Counting the levels of BHe⁶⁺ under −0.72 at R = 2.5

An electron in ℝ³ has H = −½Δ − 5/r_A − 2/r_B in atomic units, with A and B fixed 2.5 apart. How many states, not counting spin, lie below E = −0.72?

Intervals for energies are rounded outwards (lower ends down, upper ends up). The percentage comes from the printed numbers.

The united atom, of charge 7, has n < 35/6 there, or 1 + 4 + 9 + 16 + 25 = 55 states. The classical phase space holds 62.8. None of this is a proof.

With ξ = (r_A+r_B)/2.5, η = (r_B−r_A)/2.5 and axial angular momentum ±m, 2r_Ar_B(H + 0.72) splits into
X = −∂(ξ²−1)∂ + m²/(ξ²−1) + 2.25(ξ²−1) − 17.5ξ and Y = −∂(1−η²)∂ + m²/(1−η²) + 2.25(1−η²) − 7.5η.
Its positive prefactor keeps the number of negative directions, so each pair of eigenvalues with αᵢ + βⱼ < 0 is one level under −0.72, whose united-atom name has l = j+m and n = i+l+1. On Laguerre and Legendre series X and Y are diagonal plus squares. Dropping all squares gives αᵢ ≥ 3(2i+m+1) − m²/4 − 1645/36 and βⱼ ≥ l(l+1) − 7.5. Keeping the squares among the first N and L coefficients raises these floors, and setting the other coefficients to zero gives ceilings. That brackets the number of levels at each m:
N | L | m=0 | m=1 | m=2 | m=3 | m=4 | m≥5 | states | time
0 | 0 | 0–45 | 0–30 | 0–22 | 0–14 | 0–8 | 0–2 | 0–197 | 2 ms
2 | 3 | 6–38 | 5–26 | 5–17 | 3–7 | 1–3 | 0 | 34–144 | 20 ms
3 | 5 | 12–32 | 9–21 | 6–12 | 3–4 | 1 | 0 | 50–108 | 30 ms
4 | 7 | 15–27 | 10–16 | 6–9 | 3 | 1 | 0 | 55–85 | 40 ms
5 | 9 | 17–23 | 10–13 | 6–7 | 3 | 1 | 0 | 57–71 | 40 ms
6 | 12 | 17–20 | 10–11 | 6 | 3 | 1 | 0 | 57–62 | 50 ms
8 | 16 | 17 | 10 | 6 | 3 | 1 | 0 | 57 | 70 ms

Here are the eigenvalues, each certified to a unit in its last place, and the last β with which each α has a negative sum. All of them grow with m, so the first empty m ends the list.
m = 0: α = −30.72, −21.93, −15.57, −8.15, 1.74, 13.57, …; β = −3.31, 3.97, 8.40, 13.71, 21.47, 31.36, …. −30.72 pairs up to 21.47 (1sσ to 5gσ); −21.93 pairs up to 21.47 (2sσ to 6gσ); −15.57 pairs up to 13.71 (3sσ to 6fσ); −8.15 pairs up to 3.97 (4sσ, 5pσ); 1.74 pairs up to −3.31 (5sσ).
m = 1: α = −30.59, −21.36, −13.22, −4.04, 6.99, …; β = 1.23, 7.69, 13.67, 21.48, 31.37, …. −30.59 pairs up to 21.48 (2pπ to 5gπ); −21.36 pairs up to 13.67 (3pπ to 5fπ); −13.22 pairs up to 7.69 (4pπ, 5dπ); −4.04 pairs up to 1.23 (5pπ).
m = 2: α = −30.2, −20.3, −10.8, −0.2, …; β = 6.5, 13.5, 21.5, 31.4, …. −30.2 pairs up to 21.5 (3dδ to 5gδ); −20.3 pairs up to 13.5 (4dδ, 5fδ); −10.8 pairs up to 6.5 (5dδ).
m = 3: α = −29.7, −18.9, −8.2, …; β = 13.2, 21.5, 31.5, …. −29.7 pairs up to 21.5 (4fφ, 5gφ); −18.9 pairs up to 13.2 (5fφ).
m = 4: α = −28.9, −17.4, …; β = 21.5, 31.6, …. −28.9 pairs up to 21.5 (5gγ).
m = 5: α = −28.0, …; β = 31.7, …. No sum is negative.
That makes exactly 17 + 2×(10 + 6 + 3 + 1) = 57 states.

Compared with the united atom, 6fσ and 6gσ have sunk below −0.72. As 57 > 55, merging the nuclei, which does bound the ground state from below, fails for excited ones. The last level in is 6gσ, in [−0.7359, −0.7358], and the first out is 6gπ, in [−0.7164, −0.7163]. Phase space was 10% too high.

At R = 5, X's last terms become 9(ξ²−1) − 35ξ, and Y's 9(1−η²) − 15η.
m = 0: α = −38.5, −30.9, −20.5, −6.7, 9.8, …; β = −7.7, 5.6, 14.3, 18.7, 25.8, 35.4, 47.2, …. −38.5 pairs up to 35.4 (1sσ to 6hσ); −30.9 pairs up to 25.8 (2sσ to 6gσ); −20.5 pairs up to 18.7 (3sσ to 6fσ); −6.7 pairs up to 5.6 (4sσ, 5pσ).
m = 1: α = −37.4, −27.2, −14.5, 0.8, …; β = −0.1, 11.4, 18.8, 25.9, 35.5, 47.2, …. −37.4 pairs up to 35.5 (2pπ to 6hπ); −27.2 pairs up to 25.9 (3pπ to 6gπ); −14.5 pairs up to 11.4 (4pπ, 5dπ).
m = 2: α = −35.58, −23.23, −8.80, 7.98, …; β = 7.74, 17.98, 26.19, 35.74, …. −35.58 pairs up to 26.19 (3dδ to 5gδ); −23.23 pairs up to 17.98 (4dδ, 5fδ); −8.80 pairs up to 7.74 (5dδ).
m = 3: α = −33.3, −19.2, −3.1, …; β = 16.2, 26.2, 36.1, …. −33.3 pairs up to 26.2 (4fφ, 5gφ); −19.2 pairs up to 16.2 (5fφ).
m = 4: α = −30.6, −14.9, …; β = 25.7, 36.4, …. −30.6 pairs up to 25.7 (5gγ).
m = 5: α = −27.7, …; β = 36.6, …. No sum is negative.
That makes exactly 17 + 2×(11 + 6 + 3 + 1) = 59 states. From R = 2.5, the list gains 6hπ, 6hσ and 6gπ but loses 5pπ and 5sσ.

At R = 10, X's last terms become 36(ξ²−1) − 70ξ, and Y's 36(1−η²) − 30η.
m = 0: α = −64.3, −47.9, −26.3, −0.8, 27.8, …; β = −16.6, 8.5, 29.4, 37.5, 43.9, 52.1, 63.0, 76.3, …. −64.3 pairs up to 63.0 (1sσ to 7iσ); −47.9 pairs up to 43.9 (2sσ to 6gσ); −26.3 pairs up to 8.5 (3sσ, 4pσ); −0.8 pairs up to −16.6 (4sσ).
m = 1: α = −57.643, −38.187, −14.495, 12.650, …; β = −3.065, 20.146, 38.181, 44.563, 52.489, 63.312, …. −57.643 pairs up to 52.489 (2pπ to 6hπ); −38.187 pairs up to 38.181 (3pπ to 5fπ); −14.495 pairs up to −3.065 (4pπ).
m = 2: α = −50.5, −28.5, −2.8, …; β = 10.6, 31.8, 46.6, 53.8, …. −50.5 pairs up to 46.6 (3dδ to 5gδ); −28.5 pairs up to 10.6 (4dδ).
m = 3: α = −42.9, −18.7, …; β = 24.5, 43.5, …. −42.9 pairs up to 24.5 (4fφ).
m = 4: α = −35.0, …; β = 38.6, …. No sum is negative.
That makes exactly 15 + 2×(9 + 4 + 1) = 43 states. From R = 2.5, the list gains 6hπ, 6hσ and 7iσ but loses 5gγ, 5gφ, 5fφ, 5fδ, 5dδ, 5dπ, 5dσ, 5pπ, 5pσ, 5sσ and 6fσ.